Bazley's bounds for two electrons on a 3-sphere, with screened Coulomb repulsion

Two electrons on the surface of a 3-sphere in ℝ⁴ have H = −½(∇₁² + ∇₂²) + V, with V = 5/(r + r³) along the chord r, for unit radius. E is the lowest level of symmetry ³Dᵉ, whose states are functions of r times x₁y₁ − x₂y₂.

Bounds are rounded outwards (lower ones down, upper ones up). Gaps come from the printed numbers.

Write the state as f(r) times the free state with orbital momenta 0 and 2. On f, H = 4 + K + V, and means ⟨…⟩ have the weight r⁴(4 − r²)^(3/2) on [0, 2]. Here Krᵏ = ¼k(k + 8) rᵏ − k(k + 3) rᵏ⁻², so Kr² = −10 + 5r² and Kr⁴ = −28r² + 12r⁴. ⟨Krᵏ⟩ = 0 and ⟨r⟩ = μ = (4096/945)/π ≈ 1.379680 give ⟨r²⟩ = 2, ⟨r³⟩ = (24/11)μ, ⟨r⁴⟩ = 14/3, ⟨r⁵⟩ = (768/143)μ, ⟨r⁶⟩ = 12, ⟨r⁷⟩ = (2048/143)μ, ⟨r⁸⟩ = 33, ⟨r⁹⟩ = (98304/2431)μ and ⟨r¹¹⟩ = (5505024/46189)μ.

K has eigenfunctions f₀ = 1, f₁ = 1 − (1/2)r² and f₂ = 1 − (6/5)r² + (3/10)r⁴, at 0, 5 and 12, and ⟨f₁²⟩ = ⟨1 − r² + (1/4)r⁴⟩ = 1 − 2 + 7/6 = 1/6 and ⟨f₂²⟩ = ⟨1 − (12/5)r² + (51/25)r⁴ − (18/25)r⁶ + (9/100)r⁸⟩ = 1 − 24/5 + 238/25 − 216/25 + 297/100 = 1/20. If P projects on the first n, Schwarz's inequality gives Bazley's V ≥ P(PV⁻¹P)⁻¹P. K plus this smaller operator is an n × n matrix with all other levels untouched, so its levels are lower bounds. V⁻¹ = (r + r³)/5 needs
⟨f₀|r + r³|f₀⟩ = ⟨r + r³⟩ = μ + (24/11)μ = (35/11)μ
⟨f₀|r + r³|f₁⟩ = ⟨r + (1/2)r³ − (1/2)r⁵⟩ = μ + (12/11)μ − (384/143)μ = −(85/143)μ
⟨f₁|r + r³|f₁⟩ = ⟨r − (3/4)r⁵ + (1/4)r⁷⟩ = μ − (576/143)μ + (512/143)μ = (79/143)μ
⟨f₀|r + r³|f₂⟩ = ⟨r − (1/5)r³ − (9/10)r⁵ + (3/10)r⁷⟩ = μ − (24/55)μ − (3456/715)μ + (3072/715)μ = (19/715)μ
⟨f₁|r + r³|f₂⟩ = ⟨r − (7/10)r³ − (4/5)r⁵ + (3/4)r⁷ − (3/20)r⁹⟩ = μ − (84/55)μ − (3072/715)μ + (1536/143)μ − (73728/12155)μ = −(1801/12155)μ
⟨f₂|r + r³|f₂⟩ = ⟨r − (7/5)r³ − (9/25)r⁵ + (33/25)r⁷ − (63/100)r⁹ + (9/100)r¹¹⟩ = (14881/88825)μ.
Normalized, V⁻¹ ≈ [[0.8780, −0.4018, 0.03279], [−0.4018, 0.9146, −0.4479], [0.03279, −0.4479, 0.9246]], which is inverted before rounding.
n = 1 gives the level 5/((35/11)μ) ≈ 1.139 < 5, so E − 4 ≥ 1.138.
For n = 2, inverting and adding K gives [[1.4255, 0.6262], [0.6262, 6.3684]], with lowest eigenvalue 3.89695 − √(2.47145² + 0.6262²) ≈ 1.347 < 12, so E − 4 ≥ 1.347.
For n = 3, inverting and adding K gives [[1.5074, 0.8337, 0.3504], [0.8337, 6.8944, 0.8881], [0.3504, 0.8881, 13.4994]], with lowest eigenvalue 1.378 < 21, so E − 4 ≥ 1.377.

Rayleigh–Ritz in the same functions gives upper bounds. Here are the bounds on E − 4, with gaps relative to V's shift of this level, about 1.39.
n | lower | upper | gap
1 | 1.138 | 1.553 | 30%
2 | 1.347 | 1.397 | 3.6%
4 | 1.3835 | 1.3867 | 0.23%
8 | 1.38606 | 1.38626 | 0.014%
16 | 1.386222 | 1.386236 | 0.0010%
32 | 1.38623400 | 1.38623485 | 6.1×10⁻⁵%
Even functions miss the cusp f′(0)/f(0) = 5/4. Inner projections and Rayleigh–Ritz on 6 powers of r, odd ones included (20 ms), give 1.386234774 ≤ E − 4 ≤ 1.386234821. Altogether 5.386234774 ≤ E ≤ 5.386234821.